A one-dimensional mixture of two Bose gases and two Fermi gases with contact repulsion

Spinless particles fill an infinite line, with ħ = 1, total density 1 and pair potentials λc δ(x − x′). We bound the ground-state energy per particle, E, at λ = 0.05, 0.2, 1 and 5.

Species | Density | Mass | c with A | c with B | c with C | c with D
A (boson) | 0.3 | 1 | 8 | 1 | 3 | 0
B (boson) | 0.2 | 1 | 1 | 8 | 1 | 0
C (fermion) | 0.3 | 1 | 3 | 1 | – | 3
D (fermion) | 0.2 | 1 | 0 | 0 | 3 | –

Bounds on E and e(γ) are rounded outwards (lower ones down, upper ones up). Gaps come from the printed numbers.

A Lieb–Liniger gas of density n, inverse mass μ and coupling g has the energy density μn³e(γ)/2, with γ = g/(μn). Here e rises from γ at weak coupling to π²/3, and is enclosed from its integral equation, at the unrounded γ. The lowest state of any symmetry is bosonic, so this is a lower bound for any set of species that share μ and g. Split H into such pieces, where the μ's of those that hold a species add to at most its 1/mass, and the g's of those that hold a pair to at most its λc. The pieces' energies add to a lower bound. Like fermions never meet, so their coupling counts as ∞.

λ | Piece | n | μ | g | γ | e(γ) ≥ | Energy
0.05 | ABC | 0.8 | 0.053 | 0.05 | 1.18 | 0.7238 | 0.00982
0.05 | AC | 0.6 | 0.072 | 0.1 | 2.31 | 1.154 | 0.00897
0.05 | CD | 0.5 | 0.061 | 0.15 | 4.92 | 1.755 | 0.00669
0.05 | A | 0.3 | 0.875 | 0.25 | 0.952 | 0.6156 | 0.00727
0.05 | B | 0.2 | 0.947 | 0.35 | 1.85 | 0.9962 | 0.00377
0.05 | C | 0.3 | 0.814 | ∞ | ∞ | 3.289 | 0.03614
0.05 | D | 0.2 | 0.939 | ∞ | ∞ | 3.289 | 0.01235
So E ≥ 0.0850.
0.2 | ABC | 0.8 | 0.16 | 0.2 | 1.56 | 0.8874 | 0.0363
0.2 | AC | 0.6 | 0.23 | 0.4 | 2.90 | 1.325 | 0.0329
0.2 | CD | 0.5 | 0.24 | 0.6 | 5.00 | 1.768 | 0.0265
0.2 | A | 0.3 | 0.61 | 1 | 5.46 | 1.842 | 0.0152
0.2 | B | 0.2 | 0.84 | 1.4 | 8.33 | 2.177 | 0.0073
0.2 | C | 0.3 | 0.37 | ∞ | ∞ | 3.289 | 0.0164
0.2 | D | 0.2 | 0.76 | ∞ | ∞ | 3.289 | 0.0100
So E ≥ 0.144.
1 | ABC | 0.8 | 0.33 | 1 | 3.79 | 1.539 | 0.1300
1 | AC | 0.6 | 0.36 | 2 | 9.26 | 2.255 | 0.0877
1 | CD | 0.5 | 0.303 | 3 | 19.8 | 2.719 | 0.0515
1 | A | 0.3 | 0.31 | 5 | 53.8 | 3.058 | 0.0128
1 | B | 0.2 | 0.67 | 7 | 52.2 | 3.052 | 0.0082
1 | C | 0.3 | 0.007 | ∞ | ∞ | 3.289 | 0.0003
1 | D | 0.2 | 0.697 | ∞ | ∞ | 3.289 | 0.0092
So E ≥ 0.299.
5 | ABC | 0.8 | 0.84 | 5 | 7.44 | 2.090 | 0.4494
5 | AC | 0.6 | 0.16 | 10 | 104 | 3.167 | 0.0547
5 | B | 0.2 | 0.16 | 35 | 1090 | 3.277 | 0.0021
5 | D | 0.2 | 1 | ∞ | ∞ | 3.289 | 0.0132
So E ≥ 0.519. Unused coupling: AA 25, CD 15.

From above, a group of species shares one Lieb–Liniger wavefunction, with μ averaged over its particles and g over its pairs. Groups that overlap are independent, and add the mean field λc n n′ for each two of their species. Separate domains divide the line; n is then the density inside one, and its energy is weighted by its share.

λ | Group | Domain (share) | n | μ | g | γ | e(γ) ≤ | Energy
0.05 | A | 1 (1) | 0.3 | 1 | 0.4 | 1.33 | 0.7925 | 0.01070
0.05 | B | 1 (1) | 0.2 | 1 | 0.4 | 2.00 | 1.051 | 0.00420
0.05 | C | 1 (1) | 0.3 | 1 | ∞ | ∞ | 3.290 | 0.04442
0.05 | D | 1 (1) | 0.2 | 1 | ∞ | ∞ | 3.290 | 0.01316
Mean field adds 0.02850, so E ≤ 0.1010.
0.2 | A | 1 (1) | 0.3 | 1 | 1.6 | 5.33 | 1.823 | 0.0246
0.2 | B | 1 (1) | 0.2 | 1 | 1.6 | 8.00 | 2.147 | 0.0086
0.2 | C | 1 (1) | 0.3 | 1 | ∞ | ∞ | 3.290 | 0.0444
0.2 | D | 1 (1) | 0.2 | 1 | ∞ | ∞ | 3.290 | 0.0132
Mean field adds 0.1140, so E ≤ 0.205.
1 | A | 1 (0.46) | 15/23 | 1 | 8 | 12.3 | 2.449 | 0.1562
1 | D | 1 (0.46) | 10/23 | 1 | ∞ | ∞ | 3.290 | 0.0622
1 | B | 2 (0.54) | 10/27 | 1 | 8 | 21.6 | 2.761 | 0.0379
1 | C | 2 (0.54) | 5/9 | 1 | ∞ | ∞ | 3.290 | 0.1523
Mean field adds 0.1111, so E ≤ 0.520.
5 | AB | 1 (0.62) | 25/31 | 1 | 23.2 | 28.8 | 2.879 | 0.4681
5 | D | 1 (0.62) | 10/31 | 1 | ∞ | ∞ | 3.290 | 0.0342
5 | C | 2 (0.38) | 15/19 | 1 | ∞ | ∞ | 3.290 | 0.3076
So E ≤ 0.810.

Method | λ = 0.05 | λ = 0.2 | λ = 1 | λ = 5
E ≥, pieces of one species (0.03 s per λ) | 0.0724 | 0.090 | 0.107 | 0.113
E ≥, pieces of up to two species (0.07 s) | 0.0843 | 0.140 | 0.269 | 0.360
E ≥, pieces of up to three species (0.09 s) | 0.0850 | 0.144 | 0.299 | 0.519
E ≥, pieces of up to four species (0.09 s) | 0.0850 | 0.144 | 0.299 | 0.519
E ≤, all independent | 0.1010 | 0.205 | 0.678 | 2.964
E ≤, one group | 1.6450 | 1.645 | 1.645 | 1.645
E ≤, all apart | 0.5273 | 0.841 | 1.317 | 1.568
E ≤, best grouping | 0.1010 | 0.205 | 0.520 | 0.810
best gap/upper bound | 16% | 30% | 43% | 36%